Ten quantum particles joined as a tree with eight leaves: bounds from springs

Ten distinguishable particles of mass 1, except that number 10 has mass 4, move in the three-dimensional continuum at zero total momentum. They are bonded along 1–2, 1–3, 1–4, 1–5, 1–6, 2–7, 2–8, 2–9, 2–10, and H = Σpᵢ²/2mᵢ + Σ_bonds v(r), with ħ = 1. Bound the ground-state energy E for v = ln r and v = r⁴.

Bounds are rounded outwards (lower ones down, upper ones up), and the constants in their formulas in the safe direction. Percentages come from the printed numbers.

If the kinetic energy is at least Σap², with each p conjugate to its bond, then E is at least the sum of the lowest levels e(a) of ap² + v. The naive split divides each particle's 1/2m equally among its bonds. Any springs kr²/2 on the bonds give a split that wastes nothing: if their ground state has ⟨r²⟩ = (3/2)D on a bond, then a = kD²/2 and p = Σₗ⟨rₗ·r⟩pₗ/⟨r²⟩ (optimized Hall–Post). In the tables D, a and e are rounded down in turn, and sums count each bond of a row. For k = 1 the normal modes' z = ω² solve (z − 1)⁵(4z⁴ − 49z³ + 163z² − 95z + 13) = 0, and are 0.204, 0.488, 1, 1, 1, 1, 1, 4.92, 6.64, so Σω = ΣD ≈ 10.9.
bonds | naive a | D | a
1–2 | 1/10 + 1/10 = 1/5 | 1.07373 | 0.57644
1–3, 1–4, 1–5, 1–6 | 1/10 + 1/2 = 3/5 | 1.28477 | 0.82531
2–7, 2–8, 2–9 | 1/10 + 1/2 = 3/5 | 1.28062 | 0.81999
2–10 | 1/10 + 1/8 = 9/40 | 0.88994 | 0.39599

For v = ln r, scaling gives e(a) ≥ 1.04433 + (ln a)/2. The best springs obey k ∝ 1/D, solved by iteration (0.09 s) and rounded.
bond | naive e | e at k = 1 | tuned k | D | a | e
1–2 | 0.2396 | 0.7688 | 0.72 | 1.2920 | 0.6009 | 0.7896
1–3 (×4) | 0.7889 | 0.9483 | 0.53 | 1.7565 | 0.8176 | 0.9436
2–7 (×3) | 0.7889 | 0.9450 | 0.54 | 1.7205 | 0.7992 | 0.9322
2–10 | 0.2985 | 0.5811 | 1 | 0.9312 | 0.4335 | 0.6263
Summing over bonds gives E ≥ 6.0604 (naive), 7.9781 (k = 1) and 7.9869 (tuned k). Parabolas α + 0.514 kr²/2 that touch v lie above it, so envelope theory gives Σα + (3/2)Σω ≤ 0.8532 + 12.5592 × √0.514, and E ≤ 9.8574. A Gaussian with variances sD has ⟨H⟩ ≤ 3.1398/s + 4.5 ln s + 5.3166, so E ≤ 8.1970 at s = 0.698. Write it as exp(−ρ²/4s). Any function of this hyperradius ρ sees at most −0.46516∇² + 9 ln ρ − 9.3459 in 27 dimensions, the operator that reproduces those terms, so E ≤ 8.1691. On a tree, a product of two-body ground states has no cross terms, so E ≤ 8 e(1) + e(5/8) ≤ 9.1641, as e(1) ≤ 1.04434.
Thus 7.9869 ≤ E ≤ 8.1691. Relative to ⟨T⟩ = 4.5, the three splits fall short by 47%, 4.2% and 4.0%, and the envelope misses by 38%. Tuning the springs closes 5% of the gap left at k = 1.

For v = r⁴, scaling gives e(a) ≥ 3.79967 a^(2/3). The best springs obey k ∝ D, solved by iteration (0.1 s) and rounded.
bond | naive e | e at k = 1 | tuned k | D | a | e
1–2 | 1.299 | 2.63177 | 0.88 | 1.13307 | 0.56489 | 2.59650
1–3 (×4) | 2.703 | 3.34316 | 1 | 1.28695 | 0.82812 | 3.35074
2–7 (×3) | 2.703 | 3.32877 | 1 | 1.28662 | 0.82769 | 3.34958
2–10 | 1.405 | 2.04896 | 0.77 | 0.99443 | 0.38072 | 1.99595
Summing over bonds gives E ≥ 21.625 (naive), 28.03968 (k = 1) and 28.04415 (tuned k). Parabolas α + 3.91 kr²/2 that touch v lie below it, so envelope theory gives Σα + (3/2)Σω ≥ −7.996 + 16.155 × √3.91, and E ≥ 23.948. A Gaussian with variances sD has ⟨H⟩ ≤ 4.0390/s + 207.96 s², so E ≤ 28.398 at s = 0.213. Functions of its hyperradius see at most −0.59838∇² + 0.26560 ρ⁴ in 27 dimensions, so E ≤ 28.333. On a tree, a product of two-body ground states has no cross terms, so E ≤ 8 e(1) + e(5/8) ≤ 33.176, as e(1) ≤ 3.79968.
Thus 28.04415 ≤ E ≤ 28.333. Relative to the best upper bound, the three splits fall short by 24%, 1.0% and 1.0%, and the envelope misses by 15%. Tuning the springs closes 2% of the gap left at k = 1.